41 electrons with spin and two valleys in a two-dimensional parabolic dot

N = 41 electrons with spin and two valleys have H = Σ½(pᵢ² + rᵢ²) + ΣV(rᵢⱼ) on ℝ², in oscillator units, with V = 10/r for each of 820 pair distances r. E is the ground-state energy.

Bounds are rounded outwards (lower ones down, upper ones up), and the constants in the tangent and Onsager bounds in the safe direction. Gaps come from the printed numbers.

Filling shells gives 4 × 1 + 8 × 2 + 12 × 3 + 16 × 4 + 1 × 5 = 125 for V = 0, of which 124 is internal. Keeping fractions x of the internal kinetic energy and y of the trap leaves 124√(xy).

Tangent: convexity in r² gives 1/r ≥ 3/(2 × 7.45) − r²/(2 × 7.45³). Over 820 pairs that uses 41 × 10/7.45³ ≤ 0.991551 of the trap, so E ≥ 1 + 124√0.008449 + 12300/7.45, at least 1663.40.

Pairs: give them 0.9 of the kinetic energy and 0.99 of the trap, as 1.8p²/41 + 0.99r²/82 + 10/r each. Its levels are certified to be at least 2.0522 if even and 2.0530 if odd, and the Young diagram [4¹⁰,1] allows the most even pairs, (820 − 130)/2 = 345. So E ≥ 1 + 124√(0.1 × 0.01) + 345 × 2.0522 + 475 × 2.0530 ≥ 1688.10. Giving them everything, as Hall and Post do, yields 1691.69, which is better.

Onsager: centre a countercharge 41 on the centre of mass, ρ = 0, with surface density ∝ √(9.9² − ρ²). In the plane its potential is at least 30.75π(1 − ρ²/196.02)/9.9, and its self-energy is 504.3π/9.9. Spreading each electron on a sphere of radius 9.9/√123 costs at most √123/9.9. As field energy is positive, ΣV + 0.995611 × ½Σρᵢ² ≥ 10 × (240.0462 − 45.9306) up to rounding, so E ≥ 1 + 124√0.004389 + 1941.1560, at least 1950.37.

From above, average the C(20, 1) determinants of least quanta at internal frequency Ω. By relative quanta q, with 1/r in units of √(πΩ/2):
q | pairs | ⟨1/r⟩ | product
0 | 7995/64 | 1 | 124.922
1 | 7655/32 | 1/2 | 119.609
2 | 8613/64 | 1/2 | 67.289
3 | 685/4 | 3/8 | 64.219
4 | 4485/64 | 3/8 | 26.279
5 | 1995/32 | 5/16 | 19.482
6 | 987/64 | 5/16 | 4.819
7 | 35/16 | 35/128 | 0.598
The sum is 427.217, so the energy is 1 + 62(Ω + 1/Ω) + 5354.371√Ω, and Ω = 0.08 gives E ≤ 2295.41.

Relative to the shift 2295.41 − 125, the gaps are 29% for the tangent, 28% for pairs and 16% for Onsager, so 1950.37 ≤ E ≤ 2295.41.

For other N:
N | free | tangent point | tangent bound | radius | Onsager | Ω | upper
20 | 44 | 5.9 | 491.00 | 7.8 | 530.96 | 0.1 | 677.88
40 | 120 | 7.4 | 1595.59 | 9.85 | 1866.52 | 0.08 | 2200.85
42 | 130 | 7.55 | 1731.61 | 10 | 2036.50 | 0.08 | 2391.45
82 | 352 | 9.4 | 5340.09 | 12.5 | 6613.20 | 0.07 | 7396.67